Frustrating spins 1/2 on an 11-site fragment of the face-centred cubic lattice

All 11 sites have spin s = 1/2. H = Σ J Sᵢ·Sⱼ over 20 bonds:
J = 1 on 1–3, 1–5, 2–5, 3–8, 3–10, 4–5, 4–11, 5–6, 5–7, 5–10, 7–11, 9–11
J = x on 1–6, 2–4, 2–7, 3–5, 4–9, 5–11, 6–10, 8–10
As x rises from 0, bound the first point x* at which the ground state's total spin changes.

Bounds are rounded outwards (lower ones down, upper ones up), and the intercepts and slopes of the states' lines are rounded up. Percentages come from the printed bounds.

Write H = A + xB. For x ≤ 0, Lieb–Mattis applies to the sublattices {1,2,4,6…10} and {3,5,11}, of spins 8×1/2 = 4 and 3×1/2 = 3/2, so S = 5/2. Let E be the lowest energy with S = 5/2, and F that of the other 5 sectors. Certified diagonalization (<0.1 s) gives, at x = 0:
S | multiplets | energy ≥ | slope ⟨B⟩ ≤
1/2 | 132 | −3.752 | 0.741
3/2 | 165 | −4.116 | 1.316
5/2 | 110 | −4.395 | 1.723
7/2 | 44 | −2.559 | 1.657
9/2 | 10 | −0.590 | 1.331
11/2 | 1 | 2.999 | 2.001

Split B into solvable pieces, with S(…) summing spins:
  S₄·S(2,9) ≥ −(1/2)×(1 + 1) = −1; likewise S₁₀·S(6,8)
  S₅·S(3,11) ≥ −(1/2)×(1 + 1) = −1
  S₁·S₆ ≥ −(1/2)×(1/2 + 1) = −0.75; likewise S₂·S₇
So B ≥ −2×1 − 1 − 2×0.75 = −4.5. By Weyl, F ≥ −4.116 − 4.5x while E's state at x = 0 gives E ≤ −4.394 + 1.723x, so x* ≥ 0.278/6.223 ≥ 0.0446.

E and F are concave, so they lie above their chords and below their states' lines ⟨A⟩ + x⟨B⟩. The spin holds while one of E's lines is under F's chords, and has changed once one of F's lines is under E's chords. A coarse scan first finds the spin changed at x = 0.5, so start there.
x = 0.5: E ≥ −3.588 with line −4.314 + 1.454x, and F ≥ −3.952 (S = 1/2) with line −3.394 − 1.114x.
  −4.394 + 1.723x minus F's chord is −0.278 at 0 and 0.4195 at 0.5, so x* ≥ 0.5×0.278/0.6975 ≥ 0.19.
  −3.394 − 1.114x minus E's chord is 1.001 at 0 and −0.363 at 0.5, so x* ≤ 0.5×1.001/1.364 ≤ 0.37.
x = 0.3: E ≥ −3.894 with line −4.373 + 1.6x, and F ≥ −3.84 (S = 3/2) with line −3.982 + 0.477x.
  [0, 0.3] is safe: at worst, at 0.3, −3.893 < −3.840.
  −4.373 + 1.6x minus F's chord is −0.053 at 0.3 and 0.379 at 0.5, so x* ≥ 0.3 + 0.2×0.053/0.432 ≥ 0.324.
  −3.982 + 0.477x minus E's chord is 0.0551 at 0.3 and −0.1555 at 0.5, so x* ≤ 0.3 + 0.2×0.0551/0.2106 ≤ 0.353.
x = 0.37: E ≥ −3.7834 with line −4.3595 + 1.5573x, and F ≥ −3.826 (S = 1/2) with line −3.5269 − 0.808x.
  −4.3595 + 1.5573x minus F's chord is −0.05231 at 0.3 and 0.042701 at 0.37, so x* ≥ 0.3 + 0.07×0.05231/0.095011 ≥ 0.338.
  −3.982 + 0.477x minus E's chord is 0.0551 at 0.3 and −0.02211 at 0.37, so x* ≤ 0.3 + 0.07×0.0551/0.07721 ≤ 0.350.
x = 0.345: E ≥ −3.8226 with line −4.3652 + 1.5733x, and F ≥ −3.8203 (S = 3/2) with line −3.9303 + 0.3191x.
  [0.3, 0.345] is safe: at worst, at 0.345, −3.822 < −3.821.
  −4.3652 + 1.5733x minus F's chord is −0.0021115 at 0.345 and 0.042921 at 0.37, so x* ≥ 0.345 + 0.025×0.0021115/0.0450325 ≥ 0.3461.
  −3.9303 + 0.3191x minus E's chord is 0.0023895 at 0.345 and −0.028833 at 0.37, so x* ≤ 0.345 + 0.025×0.0023895/0.0312225 ≤ 0.3470.

So 0.3461 ≤ x* ≤ 0.3470. The width is 0.26% of the lower end, and Weyl's bound reached 13% of that end. To first order in x, S = 1/2 would cross at (−3.752 + 4.395)/(1.723 − 0.741) ≈ 0.655. Classical spins start to cant near 0.308. Further diagonalization finds a ground state with S = 3/2 at x = 0.348; S = 1/2 at x = 0.5, 1, 1.5, 2, 3, 5 and 10.